Stability against breakup of t p K⁻ π⁻

Four point charges move in continuous three-dimensional space, with H = Σ pᵢ²/2mᵢ + Σᵢ<ⱼ qᵢqⱼ/rᵢⱼ and ħ = 1. Particles 1 to 4 are t, p, K⁻, π⁻, with charges +1, +1, −1, −1 and masses 26.58, 8.88, 4.672, 1.321 in muon masses, so that energies are in muonic hartree. Only Coulomb forces act, and nothing decays. E is the bottom of the spectrum, at zero total momentum. Labels such as 13 name groups of particles. Is there a bound state, and by how much?

All bounds are rounded outwards (lower ones down, upper ones up), with T and the required −V rounded up. Percentages come from the printed numbers and, except the first trial function's, are rounded down.

By the HVZ theorem the continuum starts at the lowest breakup into two fragments. A trial energy proves binding only against lower bounds on those. A fragment with no attraction counts as 0, and a pair with attraction −g/r and ν = 1/mᵢ + 1/mⱼ has −g²/(2ν). Triples are bounded below by a verified local energy (Barta) or by their pairs. Upper bounds come from Gaussians or from their own breakups. Rounded outwards:
13 (t K⁻): g = 1, ν = 1/26.58 + 1/4.672, energy [−1.98679, −1.98678]
14 (t π⁻): g = 1, ν = 1/26.58 + 1/1.321, energy [−0.62923, −0.62922]
23 (p K⁻): g = 1, ν = 1/8.88 + 1/4.672, energy [−1.53068, −1.53067]
24 (p π⁻): g = 1, ν = 1/8.88 + 1/1.321, energy [−0.57497, −0.57496]
123 (t p K⁻): [−1.99536, −1.98799], at least 0.060% below its pair 13
124 (t p π⁻): [−0.67049, −0.66836], at least 6.2% below its pair 14
134 (t K⁻ π⁻): [−1.98970, −1.98678], not shown to be below its pair 13
234 (p K⁻ π⁻): [−1.53324, −1.53067], not shown to be below its pair 23

The breakups are:
fragments | their charges | energy
13 + 24 | 0, 0 | [−2.56176, −2.56174]
14 + 23 | 0, 0 | [−2.15991, −2.15989]
123 + 4 | +1, −1 | [−1.99536, −1.98799]
134 + 2 | −1, +1 | [−1.98970, −1.98678]
234 + 1 | −1, +1 | [−1.53324, −1.53067]
124 + 3 | +1, −1 | [−0.67049, −0.66836]
12 + 34 | +2, −2 | 0
The lowest is 13 + 24.

A first trial function is exp(−Σ aᵢⱼrᵢⱼ²), with a₁₃ = 4.5, a₁₄ = 0.0033, a₂₃ = 0.018, a₂₄ = 0.37 and the rest zero. Its kinetic energy is (3/2)Σaν ≈ (3/2)(4.5 × 0.2517 + 0.0033 × 0.7946 + 0.018 × 0.3267 + 0.37 × 0.8696) ≈ 2.194. Each ⟨1/r⟩ is √(8/(πΩ)), where Ω is the pair's resistance in a network of conductances aᵢⱼ: Ω₁₂ = 47.17, Ω₁₃ = 0.2221, Ω₁₄ = 49.02, Ω₂₃ = 47.02, Ω₂₄ = 2.682, Ω₃₄ = 48.87. The potential energy is 0.2323 − 3.386 − 0.2279 − 0.2327 − 0.9744 + 0.2283 ≈ −4.360. The total, about −2.166, is 15% short of −2.56176.

Sums of such Gaussians, with every aᵢⱼ locally optimized as a random search adds terms, under a growing cap on their widths, give in ball arithmetic the upper bounds U. Margins are relative, and rounded down.
Gaussians | U | margin below −2.56176 | seconds
1 | −2.171 | −15.3% | 0.1
3 | −2.479 | −3.24% | 0.5
8 | −2.553 | −0.342% | 1.4
20 | −2.56064 | −0.0438% | 3.1
60 | −2.57367 | 0.464% | 6.2
200 | −2.57537 | 0.531% | 21

U first passes −2.56176 with 60 Gaussians. The system is bound, by at least 0.0136. A separate splitting of H into triples gives E ≥ −2.8750, so the binding energy is at most 0.314.

In the last trial state (⟨1/r⟩ is rounded so as to raise the energy, and ⟨r⟩ is uncertified):
pairs | qᵢqⱼ | ⟨1/r⟩ | ⟨r⟩ | ⟨r⟩ of the pair alone
12 | +1 | 0.89559 | 1.66 | –
13 | −1 | 3.7357 | 0.415 | 0.377
14 | −1 | 0.74967 | 2.01 | 1.19
23 | −1 | 1.1231 | 1.63 | 0.490
24 | −1 | 1.1353 | 1.31 | 1.30
34 | +1 | 0.69764 | 2.05 | –
Its potential energy is thus V ≤ −5.1505, and its kinetic energy is found to be T ≤ 7.4132/m₁ + 1.3707/m₂ + 7.5679/m₃ + 0.68994/m₄. For other masses the same state, best dilated, gives E ≤ −V²/(4T). That proves binding if it's below each breakup whose fragments don't have opposite charges, since a 1/r tail binds any that do. For example:
change | T | E ≤ | those breakups ≥ | verdict
m₁ × 0.8 | 2.6452 | −2.5071 | −2.4902 (13 + 24) | bound
m₁ × 1.25 | 2.5197 | −2.6320 | −2.6230 (13 + 24) | bound
m₂ × 0.8 | 2.6140 | −2.5370 | −2.5438 (13 + 24) | undecided
m₂ × 1.25 | 2.5446 | −2.6062 | −2.5771 (13 + 24) | bound
m₃ × 0.8 | 2.9804 | −2.2251 | −2.2134 (13 + 24) | bound
m₃ × 1.25 | 2.2515 | −2.9455 | −2.9690 (13 + 24) | undecided
m₄ × 0.8 | 2.7060 | −2.4508 | −2.4590 (13 + 24) | undecided
m₄ × 1.25 | 2.4710 | −2.6838 | −2.6830 (13 + 24) | bound
At the original masses it's enough that −V ≥ 5.1372 > √(4 × 2.5754 × 2.56176). The repulsions add up to at most 1.594 and can only raise thresholds, so they could all be 0.83% stronger.

Suppose that only one level of the trial state's symmetry lay below ρ = −2.56176, which isn't proved. With the state's variance of 0.249 and ρ − U ≥ 0.0136, Temple's inequality would give E ≥ −2.575371 − 0.249/0.0136 ≥ −20.9, no better than −2.8750. A further calculation, which weights the residual by the inverse kinetic energy (Lehmann and Goerisch), would give −2.6081. Without the hypothesis, this shows only that some level lies between that value and ρ.